Bose–Hubbard model on the kagome lattice at fixed chemical potential: moment bootstrap

Each site of the infinite kagome lattice (corner-sharing triangles) holds any number of bosons, n = b†b. A site has 4 neighbours.
H = −Σ_⟨ij⟩ (b_i†b_j + h.c.) + 3 Σ n_i(n_i − 1) − (9/2) Σ n_i.
Bound e, the lowest energy per site over all particle numbers.

Bounds and proved ranges are rounded outwards (lower ends down, upper ends up). Gaps come from the rounded bounds.

For a first lower bound, dropping (b_i − b_j)†(b_i − b_j) ≥ 0 from every bond leaves 3n(n − 1) − (17/2)n on each site. For n = 0, 1, 2, … this convex function starts 0, −17/2, −11, −15/2, 2, so e ≥ −11.

Trial states give the upper bounds −7.947 from a mean-field product with ⟨n⟩ = 1.72 and |⟨b⟩| = 1.22; −8.014 from a product of clusters of 3 sites.

The bootstrap works with the moments of a large periodic lattice's ground state, which stays a ground state when averaged over the space group, complex conjugation and the global phase. Let 1 be a neighbour of site 0, and average over the choices. Then
e = −(9/2)⟨n⟩ + 3⟨b†²b²⟩ − 4⟨b₀†b₁⟩.
Minimizing this under constraints that the ground state obeys gives a lower bound. For any operators O, the matrix ⟨O†O′⟩ is positive (positivity), and ⟨[H, O]⟩ = 0 (stationarity). As no O can lower the energy, the matrix G(O, O′) = ½⟨O†[H, O′] + O′†[H, O]⟩ is positive too (stability). For example,
G(b, b) = (9/2)⟨n⟩ − 6⟨b†²b²⟩ + 4⟨b₀†b₁⟩
G(b†, b†) = −9/2 + (15/2)⟨n⟩ + 6⟨b†²b²⟩ − 4⟨b₀†b₁⟩
G(n, n) = 4⟨b₀†b₁⟩
G(b², b²) = 3⟨b†²b²⟩ − 12⟨b†³b³⟩ + 8⟨b₀†²b₀b₁⟩
G(b†b², b†b²) = −(3/2)⟨b†²b²⟩ − (27/2)⟨b†³b³⟩ − 6⟨b†⁴b⁴⟩ + 8⟨b₀†²b₀b₁⟩ + 4⟨b₀†³b₀²b₁⟩
G(b†², b†²) = −6 + 60⟨n⟩ + 69⟨b†²b²⟩ + 12⟨b†³b³⟩ − 16⟨b₀†b₁⟩ − 8⟨b₀†²b₀b₁⟩
G(b, b†b²) = −(3/2)⟨b†²b²⟩ − 6⟨b†³b³⟩ + 4⟨b₀†²b₀b₁⟩

The first rung is positivity for the operators 1, b₀², b₀³, and b, b† and n on site 0 and its 4 neighbours. Later rungs add stationarity and stability, which grow with the moments in use, and these groups of operators with their adjoints (not counting any that the first rung has):
hops (8 operators): b_i†b_j, n_j on bonds at site 0
far (44 operators): b within three steps
two-step (28 operators): b_i†b_k for two-step paths that contain site 0, other than the hops
cubics (42 operators): b_i, n_i b_i, n_i b_j, b_i†b_j² on the hops' bonds
pairs (17 operators): b_i², b_i b_j there
quartics (25 operators): b_i†²b_i², b_i†²b_i b_j, n_i n_j there
integers: ⟨O†(n₀ − m)(n₀ − m − 1)O′⟩ is positive, for m = 0…3 and O of degree 2 or less
Each dual certificate is checked in interval arithmetic. Its residual is controlled by a priori bounds ⟨b†ᵏbᵏ⟩ ≤ 2.5, 3.5, 3.9, 4.3, … for k = 1, 2, …, which follow from G(bᵏ, bᵏ) ≥ 0.

Each row keeps the earlier constraints. Where there was a choice, the first column shows the gap that each candidate would leave, and the best was taken. Gaps to −8.014 are relative to the size of the best trial state's hopping energy, which is 5.95.
gap if added | added | moments | largest matrix | e ≥ | gap | seconds (other candidates excluded)
– | first rung | 9 | 6 | −11.021 | 51% | 0.03
– | stationarity and stability | 15 | 6 | −11.021 | 51% | 0.02
hops 11%, far 51%, two-step 16%, cubics 14%, pairs 51%, quartics 37%, integers 50% | hops | 58 | 14 | −8.655 | 11% | 0.05
far 11%, two-step 8.2%, cubics 7.5%, pairs 8.2%, quartics 6.6%, integers 11% | quartics | 154 | 39 | −8.409 | 6.6% | 0.1
far 6.6%, two-step 4.8%, cubics 6.1%, pairs 6.6%, integers 6.5% | two-step | 368 | 67 | −8.298 | 4.8% | 0.4
far 4.7%, cubics 4.2%, pairs 4.7%, integers 4.7% | cubics | 509 | 67 | −8.262 | 4.2% | 0.9
far 3.3%, pairs 4.2%, integers 4.1% | far | 848 | 67 | −8.212 | 3.3% | 3
pairs 3.3%, integers 3.3% | integers | 861 | 67 | −8.211 | 3.3% | 3
– | pairs | 861 | 67 | −8.211 | 3.3% | 3
The last rung has 104 stationarity equations. Its gap is 7.5%* without quartics, 6.0% without stability, 4.6% without cubics, 4.2% without hops, 4.1% without far, 4.1% without two-step, 3.4% without stationarity and still 3.3% without integers or without pairs. An asterisk means that the solver stalled short of the optimum, and the entry is the best that was certified with those constraints or some of them.

Some optimal moments of the first and last rungs follow. They are uncertified, and quantities at an optimum use their unrounded values. Extremizing a moment on the last rung, with the energy held below the best trial state's, proves a range for it. A dash marks a first-rung moment that isn't in e.
moment | first rung | last rung | proved range
⟨n⟩ | 1.92 | 1.74 | 1.63 to 1.83
⟨b†²b²⟩ | 1.76 | 1.88 | 1.60 to 2.13
⟨b₀†b₁⟩ | 1.92 | 1.51 | 1.36 to 1.58
⟨n₀n₁⟩ | – | 2.92 | 2.56 to 3.24
⟨b†³b³⟩ | – | 1.11 | 0.81 to 1.34
At the last optimum, G(b, b†b²)² ≤ G(b, b) G(b†b², b†b²) reads 1.13² ≤ 2.56 × 3.13. The density is strictly between 1 and 2, which excludes a Mott insulator of integer filling. In all, −8.211 ≤ e ≤ −8.014. Fitted to the last rung's moments, the operator A ≈ b₀ + 0.66n₀b₀ − 0.43 Σ_j b_j + 0.053n₀ Σ_j b_j − 0.1 Σ_j n_j b_j has ⟨A†A⟩ = 0.0062 before rounding, against 1.7 for its first term alone, so its square is a nearly tight constraint.

With stationarity, stability, hops, quartics and two-step added, at other chemical potentials:
coefficient of Σ n | e ≥ | trial state's e | ⟨n⟩
−3/2 | −3.85 | −3.62 | 0.94 to 1.35
−3 | −5.88 | −5.62 | 1.21 to 1.62
−6 | −11.12 | −10.80 | 1.75 to 2.14
−15/2 | −14.32 | −13.97 | 2.01 to 2.40